Exact dimer ground states of a spin-1 chain with one dimer and a lone spin per cell

Each cell n ∈ ℤ has spins aₙ, bₙ and cₙ of length 1 (ħ = 1), in that order. With Tₙ = aₙ + bₙ,

H = D + λV, D = Σₙ 0.5 Tₙ², V = Σₙ [bₙ·Tₙ₊₁ + cₙ·Tₙ₊₁].

Singlets on these dimers have energy 0. Bracket the range −λ₋ ≤ λ ≤ λ₊ in which no state is lower.

Bounds are rounded outwards (lower ones down, upper ones up), but values after ≈ are rounded to the nearest. Percentages come from the printed bounds.

If C is a spin, or a sum of spins, outside a dimer of total spin T, and has length at most ℓ, then −r T²/2 ≤ C·T ≤ ℓ T²/2, with r = 1 for ℓ = ½ and ℓ + 1 otherwise, the triplet being the worst case. H ≥ 0 as long as each dimer's term in D pays for its terms in λV.

For λ > 0, the terms of V, grouped by dimer, obey (bₙ₋₁ + cₙ₋₁)·Tₙ ≥ −3 Tₙ²/2, so λ₊ ≥ 1/3.

Any state with ⟨λV⟩ < 0 wins once |λ| > ⟨D⟩/|⟨V⟩|. Trial states that gained little or nothing are left out. As a product state that repeats every two cells, couple b₁ + c₁ (spin 2) with a₂ to total spin 1, pointing down, so that, for example, ⟨b₁·a₂⟩ = −3/2, ⟨bᶻ₁⟩ = −3/4 and ⟨aᶻ₂⟩ = 1/2; likewise b₂ + c₂ with a₃, pointing up. Per cell this has ⟨D⟩ = 19/8 and ⟨V⟩ = −33/8, so λ₊ ≤ 19/33 ≈ 0.5758. The best state of a finite run, with singlets and unpolarized lone spins elsewhere, gives λ₊ ≤ 1/2 on c₁a₂b₂ (total spin 0), 0.4154 on a₁…b₂ (0), 0.4044 on c₁…b₃ (1) and 0.3947 on a₁…b₃ (0). Matrix-product states of bond dimension χ give λ₊ ≤ 0.9745/2.4781 ≤ 0.3933 (χ = 4), 0.8427/2.2070 ≤ 0.3819 (χ = 8), 0.8218/2.1751 ≤ 0.3779 (χ = 16) and 0.8132/2.1543 ≤ 0.3775 (χ = 32). Sharing each term among its copies in a cluster, equally or optimally, gives these lower bounds on λ₊:

best cluster tried of each length | equal shares | optimized | short of 0.3775 by | time
b₁…b₂ | 0.333 | 0.333 | 12% | 0.02 s
b₁…c₂ | 0.333 | 0.333 | 12% | 0.02 s
c₁…b₃ | 0.299 | 0.336 | 11% | 0.05 s
b₁…b₃ | 0.333 | 0.358 | 5.2% | 0.2 s
b₁…c₃ | 0.333 | 0.358 | 5.2% | 2 s

So 0.358 ≤ λ₊ ≤ 0.3775. The lower bound comes from the row b₁…b₃, and the upper from the state with χ = 32, by separate certificates that are not printed.

For λ < 0, the terms of −V, grouped by dimer, obey −(bₙ₋₁ + cₙ₋₁)·Tₙ ≥ −2 Tₙ²/2, so λ₋ ≥ 1/2.

As a product state that repeats every cell, point a₁, b₁, c₁ up. Per cell this has ⟨D⟩ = 3 and ⟨V⟩ = 4, so λ₋ ≤ 3/4. Finite runs give λ₋ ≤ 0.6674 on a₁…b₂ (total spin 2), 0.6098 on c₁…b₃ (3) and 0.5759 on a₁…b₃ (3). Matrix-product states give λ₋ ≤ 0.7790/1.4259 ≤ 0.5464 (χ = 8), 0.6946/1.2786 ≤ 0.5433 (χ = 16) and 0.6645/1.2247 ≤ 0.5426 (χ = 32). Clusters give these lower bounds on λ₋:

best cluster tried of each length | equal shares | optimized | short of 0.5426 by | time
b₁…b₂ | 0.4999 | 0.4999 | 7.9% | 0.02 s
b₁…c₂ | 0.4999 | 0.4999 | 7.9% | 0.03 s
c₁…b₃ | 0.430 | 0.515 | 5.1% | 0.06 s
b₁…b₃ | 0.4999 | 0.517 | 4.7% | 0.2 s
a₁…b₃ | 0.383 | 0.517 | 4.7% | 3 s

So 0.517 ≤ λ₋ ≤ 0.5426. The lower bound comes from the row b₁…b₃, and the upper from the state with χ = 32, by separate certificates that are not printed.